Bose–Hubbard model on the body-centred cubic lattice at filling 2

Each site of the infinite body-centred cubic lattice holds any number of bosons, n = b†b. A site has 8 neighbours.
H = −Σ_⟨ij⟩ K_ij + Σ u_i, with K_ij = b_i†b_j + h.c. and u = 15n(n − 1).
Bound e, the lowest energy per site at mean density ⟨n⟩ = 2.

Bounds and percentage ranges are rounded outwards (lower ends down, upper ends up). Gaps and other percentages come from the printed numbers.

Anderson's bound writes H as a sum of overlapping cluster Hamiltonians h, each at least its lowest level. A chemical potential handles the density: replacing u by v = u − 32n shifts e by −64. Each h conserves N = Σ n, so small N can be diagonalized (levels at or near the minimum are rounded down, to certified floors). For the tail of large N, h is bounded by a sum of one-site floors, since ±K_ij ≤ n_i + n_j.
A bond has h = −K₁₂ + (1/8)(v₁ + v₂). On |2, 2⟩, |3, 1⟩, |4, 0⟩ (symmetrized) it is [−17/2, −2√3, 0; −2√3, −19/4, −2; 0, −2, 13/2]. For N = 0…4 the lowest levels are 0, −5, −8.866, −10.556, −10.6266. For whole n the floor is 1.875n² − 6.875n ≥ 2n − 10.25 on each end, so h ≥ 2N − 20.5, which is at least −10.5 from N = 5 on. So e ≥ 64 + 4 × (−10.6266) ≥ 21.493.

For the star of bonds around a site, let h be 0.56u − 22.7n at the centre, plus the mean of 0.44u − 16.5n − 4K over its 8 neighbours. For N = 0…21 the lowest levels are 0, −22.796, −29.477, −32.494, −35.252, −37.821, −40.226, −42.478, −44.571, −46.488, −48.192, −49.632, −50.825, −51.802, −52.583, −53.176, −53.583, −53.793, −53.7953, −53.575, −53.134, −52.481, and none is below −51.625 from there to N = 28. For whole n the floor is 8.4n² − 35.1n ≥ 2n − 40.6 on the centre and 0.825n² − 3.3875n ≥ 2n − 8.7375 on each of 8 tips, so h ≥ 2N − 110.5, which is at least −52.5 from N = 29 on. The stars add up to H with u replaced by u − 39.2n, so e ≥ 78.4 − 53.7953 ≥ 24.604.

Trial states bound e from above. The best Gutzwiller product of one-site states that was found has probabilities P(0), P(1), … ≈ 0.004, 0.182, 0.634, 0.171, 0.009, <0.001, … with |⟨b⟩| = 1.16. From its unrounded amplitudes, on-site energy 36.064 and hopping −10.711 give e ≤ 25.353. Products of clusters of 2 sites, holding 1/8 of the bonds, give 25.327. Those of 4 sites, holding 1/4 of the bonds, give 25.301.

In the table, a cluster's bonds first have equal weights within a class, each with its share of its ends. Then each u, n and bond gets its own weight. The chemical potential is optimized for every entry. Sectors up to the listed N are certified one by one, on symmetric states, which hold the lowest level by Perron–Frobenius. Gaps from the reweighted bounds to 25.301 are relative to T = 10.7, the size of the hopping energy in the cluster product.
clusters | sites | N ≤ | states in the largest sector | e ≥ (equal) | e ≥ (reweighted) | gap | seconds
bonds | 2 | 24 | 13 | 21.493 | 21.493 | 36% | 0.05
4-rings | 4, 4 | 12 | 72 | 23.413 | 23.413 | 18% | 0.1
stars | 9 | 31 | 18083 | 24.581 | 24.604 | 6.5% | 8

Once averaged over the lattice's symmetries, a state has the same ⟨n⟩, ⟨u⟩ and ⟨K⟩ throughout each class, and reweighting exploits that. The optimum of the equally weighted stars has these uncertified averages:
part | averages | its best share of the class's u or K
α: 1 site of degree 8 | ⟨n⟩ = 2.00, ⟨u⟩ = 36.04 | 0.56
β: 8 sites of degree 1 | ⟨n⟩ = 2.00, ⟨u⟩ = 35.27 | 0.44
8 bonds α–β | ⟨K⟩ = 2.77 | 1.00
After reweighting, ⟨u⟩ = 35.69 on sites and ⟨K⟩ = 2.77 on bonds. Leaving the weights of n or of u unoptimized gives 24.588 or 24.581. With all weights free, also making equivalent sites agree on every P(n) up to n = 5 gives 24.605. At the reweighted optimum (24.604) the 9-site cluster has N = 18, and P(n) ≈ 0.003, 0.173, 0.653, 0.164, 0.007, <0.001, … on a site of degree 8, against 0.004, 0.181, 0.635, 0.171, 0.009, <0.001, … in the cluster product. Thus 24.605 ≤ e ≤ 25.301, and the Gutzwiller bound is too high by 0.48% to 7.0% of T.

With the hopping scaled by s, using reweighted 4-rings:
s | e ≥ | Gutzwiller e ≤ | its largest |⟨b⟩|
1/4 | 29.588 | 30.000 | 0
1/2 | 28.279 | 29.664 | 0.78
3/4 | 26.124 | 27.838 | 1.06
5/4 | 20.387 | 22.542 | 1.21
3/2 | 17.172 | 19.529 | 1.24
2 | 10.396 | 13.114 | 1.29
As e is concave in s, the true hopping energy at s = 1 is at least (10.396 − 25.301)/1 = −14.905 and at most (25.301 − 28.279)/0.5 = −5.956.